Delsarte–Yudin and Cohn–Woo three-point bounds for 42 axes on ℝP⁹ with the Riesz repulsion 1/√r

N = 42 undirected axes in ℝ¹⁰ act as classical particles. Two at an angle θ have the distance r = sin θ. The energy E sums 1/√r over all 861 pairs, and E₀ is its minimum.

Bounds are rounded outwards (lower ones down, upper ones up). The percentages that pairs and triples leave or close come from the printed bounds.

With t = cos²θ, a pair has f(t) = 1/(1 − t)^(1/4). The zonal polynomials of ℝP⁹ are P₁ = (10t − 1)/9, P₂ = (56t² − 24t + 1)/33, P₃ = (1344t³ − 1120t² + 210t − 5)/429, P₄ = (8448t⁴ − 10752t³ + 4032t² − 448t + 7)/1287, … By the addition theorem, each structure factor S_k = 1 + (1/21) Σ_pairs P_k(t) is a sum of squares. For h = Σ c_k P_k,
E = 882 c₀ − 21 h(1) + Σ_pairs (f − h) + 21 Σ_(k≥1) c_k S_k,
so E₀ ≥ 882 c₀ − 21 h(1) if h ≤ f and c₁, c₂, … ≥ 0.

Where should h touch f? The uniform moments are ⟨t^j⟩ = 1/10, 1/40, … If S₁ to S_m vanished, a particle's 41 partners would have Σ t^j = 42⟨t^j⟩ − 1 = 16/5, 1/20, … up to j = m. Rule m, the Gauss or Radau quadrature for these sums, puts w partners at each root t of a polynomial. As f's derivatives are nonnegative, its Hermite interpolant there is an h ≤ f. Each has c_k ≥ 0, and proves E₀ ≥ 21 Σ w f. The last column is the rule's own 1 + Σ w P_(m+1)(t), which no real configuration can make negative. All entries are calculated from the unrounded t and w.
m | polynomial | t (w) | f(t) | lower bound | S_(m+1)
1 | 205t − 16 | 0.078 (41) | 1.021 | 878.670 | 0.34
At m = 2 the rule needs w = −164 at t = 0. Rule 1 has S₃ = 1.5, S₄ = 0.74, S₅ = 1.1, S₆ = 0.98, S₇ = 0.99, and nothing negative up to k = 12, so by duality those degrees add nothing.

The tangent at t = 0.08 is, to 7 decimals,
h = 1.0210642 + 0.2774631(t − 0.08)
= 0.9988671 + 0.2774631t
= 1.0266134 + 0.2497168 P₁.
Here f − h = (t − 0.08)² f⁽²⁾(ξ)/2 ≥ 0, h(1) = 1.2763302 and E₀ ≥ 878.67.

Rule 1 needs equiangular axes with Σ_z (x·z)(z·y) = (21/5) x·y. Among the 40 triangles on a pair, positive minus negative products of cosines would number (11/5)/√t = 7.8748, so 23.9374 would be positive, which isn't an integer. About one particle, each of its partners would see others at azimuthal cosines 0.218 (×23.937), −0.388 (×16.063), so (from the unrounded values) their structure factors on S⁸ would start 0, 0, 0.43, 0.31, 1.61, 1.47.

For three distinct particles x, y, z let u = x·y, v = x·z, p = y·z − uv and q = (1 − u²)(1 − v²). The zonal polynomials of the azimuths about x become Q₀ = 1, Q₁ = p, Q₂ = (9p² − q)/8, Q₃ = (11p³ − 3pq)/8, Q₄ = (143p⁴ − 66p²q + 3q²)/80, Q₅ = (39p⁵ − 26p³q + 3pq²)/16, … Averaged over triples, for i, j of the parity of k, M_k[i, j] = 40⟨u^i v^j Q_k⟩ + ⟨u^(i+j) (1 − u²)^k⟩ is positive semidefinite, by the same addition theorem, and the Gram determinant requires q ≥ p². A semidefinite program adds this up to total degree D, and interval arithmetic verifies its bound (D = 20 lost precision and is left out).
D | moments | nearest shells t (w) with w > 0.06, uncertified | lower bound | seconds
8 | 14 | 0.08 (41) | no gain | 0.1
12 | 33 | 0.08 (41) | no gain | 0.1
16 | 63 | 0.08 (41) | no gain | 0.4

The best of 1000 numerical descents has, numerically, the same distances around every particle. Its pairs lie at t = 0.045 (×252), 0.079 (×189), 0.090 (×252), 0.092 (×126), 0.157 (×42), where f = 1.011, 1.021, 1.024, 1.024, 1.044 (at the unrounded t). Its verified energy gives 878.670 ≤ E₀ ≤ 878.788. Random positions average 887.401, so the correlation energy (the amount that the upper bound saves) is 8.613. Pairs alone leave 1.4% of the correlation energy. Triples close 0% of that at D = 8, 0% at D = 12 and 0% at D = 16, leaving 1.4%.